Ground-state bootstrap of an anharmonic well in a magnetic field

A spinless particle of unit mass and charge moves in ℝ³, with ħ = 1, in a uniform field B = 1 along z. H = ½(p − A)² + V, with A = ½B(−y, x, 0) and
  V = −(x² + y² + z²) + 0.25(x² + y² + z²)² + 3(x²y² + x²z² + y²z²).
Bound the ground energy E₀ on both sides.

Bounds, including those on V and trial energies, are rounded outwards (lower ones down, upper ones up). Widths and growth factors come from the printed numbers, and keep two significant digits.

Expanded,
  H = 0.5p_x² + 0.5p_y² + 0.5p_z² − 0.5xp_y + 0.5yp_x + 0.25x⁴ + 3.5x²y² + 3.5x²z² + 0.25y⁴ + 3.5y²z² + 0.25z⁴ − 0.875x² − 0.875y² − z².
Means are averaged over the symmetries z → −z; (x, y) → (−x, −y); y → −y with complex conjugation; (x, y) → (y, −x). The equations of motion are
  i[H, x] = p_x + 0.5y
  i[H, y] = p_y − 0.5x
  i[H, z] = p_z
  i[H, p_x] = 0.5p_y − x³ − 7xy² − 7xz² + 1.75x
  i[H, p_y] = −0.5p_x − 7x²y − y³ − 7yz² + 1.75y
  i[H, p_z] = −7x²z − 7y²z − z³ + 2z
and stationarity gives
  O = xp_x: ⟨p_x²⟩ + 0.5⟨xp_y⟩ + 0.5⟨yp_x⟩ − ⟨x⁴⟩ − 7⟨x²y²⟩ − 7⟨x²z²⟩ + 1.75⟨x²⟩ = 0
  O = yp_y: ⟨p_y²⟩ − 0.5⟨xp_y⟩ − 0.5⟨yp_x⟩ − 7⟨x²y²⟩ − ⟨y⁴⟩ − 7⟨y²z²⟩ + 1.75⟨y²⟩ = 0
  O = zp_z: ⟨p_z²⟩ − 7⟨x²z²⟩ − 7⟨y²z²⟩ − ⟨z⁴⟩ + 2⟨z²⟩ = 0
No operator lowers the ground energy, so ⟨O†[H, O]⟩ ≥ 0:
  O = x − iy: −⟨xp_y⟩ + ⟨yp_x⟩ + 0.5⟨x²⟩ + 0.5⟨y²⟩ + 1 ≥ 0
  O = p_x + ip_y: −0.5⟨p_x²⟩ − 0.5⟨p_y²⟩ + ⟨x³p_y⟩ − 7⟨x²yp_x⟩ + 7⟨xy²p_y⟩ + 7⟨xz²p_y⟩ − ⟨y³p_x⟩ − 7⟨yz²p_x⟩ − 1.75⟨xp_y⟩ + 1.75⟨yp_x⟩ + 5⟨x²⟩ + 5⟨y²⟩ + 7⟨z²⟩ − 1.75 ≥ 0
  O = p_x − ip_y: 0.5⟨p_x²⟩ + 0.5⟨p_y²⟩ − ⟨x³p_y⟩ + 7⟨x²yp_x⟩ − 7⟨xy²p_y⟩ − 7⟨xz²p_y⟩ + ⟨y³p_x⟩ + 7⟨yz²p_x⟩ + 1.75⟨xp_y⟩ − 1.75⟨yp_x⟩ + 5⟨x²⟩ + 5⟨y²⟩ + 7⟨z²⟩ − 1.75 ≥ 0
  O = p_x − ix: −⟨p_x²⟩ + 0.5⟨xp_y⟩ − 0.5⟨yp_x⟩ − ⟨x⁴⟩ − 7⟨x²y²⟩ − 7⟨x²z²⟩ + 3.25⟨x²⟩ + 3.5⟨y²⟩ + 3.5⟨z²⟩ − 0.375 ≥ 0
  O = p_z − iz: −⟨p_z²⟩ − 7⟨x²z²⟩ − 7⟨y²z²⟩ − ⟨z⁴⟩ + 3.5⟨x²⟩ + 3.5⟨y²⟩ + 3.5⟨z²⟩ − 0.5 ≥ 0
Products of x and p are Weyl-ordered.

The lowest Landau level and V ≥ −1.001, which a sum of squares proves, give E₀ ≥ −0.501. With mixed moments, H equals −0.4 + 3.0052x²y² + 3.005x²z² + 3.005y²z² + Σ v†Gv, where the positive pivots of G's Gaussian elimination show that it is a sum of squares:
  v = (z², y², x², 1), G = [0.25, 0.2475, 0.2475, −0.57475; 0.2475, 0.25, 0.2474, −0.57405; 0.2475, 0.2474, 0.25, −0.57405; −0.57475, −0.57405, −0.57405, 1.3996], pivots ≈ 0.25, 0.0050, 0.0038, 0.071
    v†Gv = 0.25x⁴ + 0.4948x²y² + 0.495x²z² + 0.25y⁴ + 0.495y²z² + 0.25z⁴ − 1.1481x² − 1.1481y² − 1.1495z² + 1.3996
  v = (p_y, ip_x, iy, x), G = [0.5, −0.3382, −0.3653, −0.25; −0.3382, 0.5, 0.25, 0.3653; −0.3653, 0.25, 0.2731, 0.1847; −0.25, 0.3653, 0.1847, 0.2731], pivots ≈ 0.50, 0.27, 0.0062, 0.0062
    v†Gv = 0.5p_x² + 0.5p_y² − 0.5xp_y + 0.5yp_x + 0.2731x² + 0.2731y² − 0.7306
  v = (ip_z, z), G = [0.5, 0.269; 0.269, 0.1495], pivots ≈ 0.50, 0.0048
    v†Gv = 0.5p_z² + 0.1495z² − 0.269
So E₀ ≥ −0.4.

By themselves, squares O†O with O above weight 2 add nothing, since their leading terms can't cancel. They count in the rows that impose both ⟨O†O⟩ ≥ 0 and ⟨O†[H, O]⟩ ≥ 0. The weights are 1 for x, y and z and 2 for each momentum. The table has the least and greatest ⟨H⟩ that the constraints allow, for all O up to a weight, from exactly checked semidefinite duals. The width between them is relative to E₀ − min V ≈ 2.46.

constraints | free moments | lower | upper | width | seconds
squares only | 9 | −0.31 | none | — | 0.03
both, weight 2 | 9 | −0.31 | 3.10 | 1.4 | 0.06
both, weight 3 | 22 | 1.426 | 1.85 | 0.17 | 0.2
both, weight 4 | 44 | 1.45479 | 1.474 | 0.0078 | 0.7
both, weight 5 | 83 | 1.455775 | 1.45600 | 9.1×10⁻⁵ | 5
both, weight 6 | 142 | 1.45579609 | 1.4557986 | 1.0×10⁻⁶ | 40

A trial state with 24 oscillator states a mode gives E₀ ≤ 1.45579657. With constraints left out at weight 4, each bound's distance from the opposite end of the best interval, [1.45579609, 1.45579657], grows by the factor in brackets:

restriction | lower | upper
momenta appear in no product | 1.410 (×45) | 3.00 (×85)
no product of two momenta | 1.4502 (×5.6) | 1.480 (×1.3)
no O above weight 2 mixes variables | 0.17 (×1300) | 2.97 (×83)
⟨O†[H, O]⟩ ≥ 0 only to weight 3, stationarity kept | 1.426 (×30) | 1.85 (×22)
⟨O†O⟩ only to weight 3 | 1.428 (×28) | 1.73 (×15)

With ⟨H⟩ at most the trial state's energy, the constraints bound other means, beside uncertified values.

mean of | certified at weight 4 | an optimum with squares only
L = xp_y − yp_x | [0.0073, 0.0108] | 0 within 10⁻⁴
x² + y² | [0.6256, 0.6312] | 1.36
(x² + y²)² | [0.757, 0.772] | 3.12

The trial states (x + iy)ᵐ exp(−(x² + y²)/4v − z²/1.16) have energies
  m = 0: 0.25/v + 236767/1160000 + 0.28v + 5v² ≤ 1.568 at v = 0.28
  m = 1: 0.5/v − 343233/1160000 + 0.56v + 15v² ≤ 2.782 at v = 0.25
At B = 0, weight 4 and a trial state put the ground energy in [1.3767, 1.3779], so the diamagnetic shift is in [0.07789, 0.07910]. In other fields, at weight 4:

B | E₀ | ⟨xp_y − yp_x⟩
0.5 | [1.396, 1.415] | [0.0003, 0.011]
1.5 | [1.548, 1.568] | [0.007, 0.026]
2 | [1.672, 1.692] | [0.010, 0.033]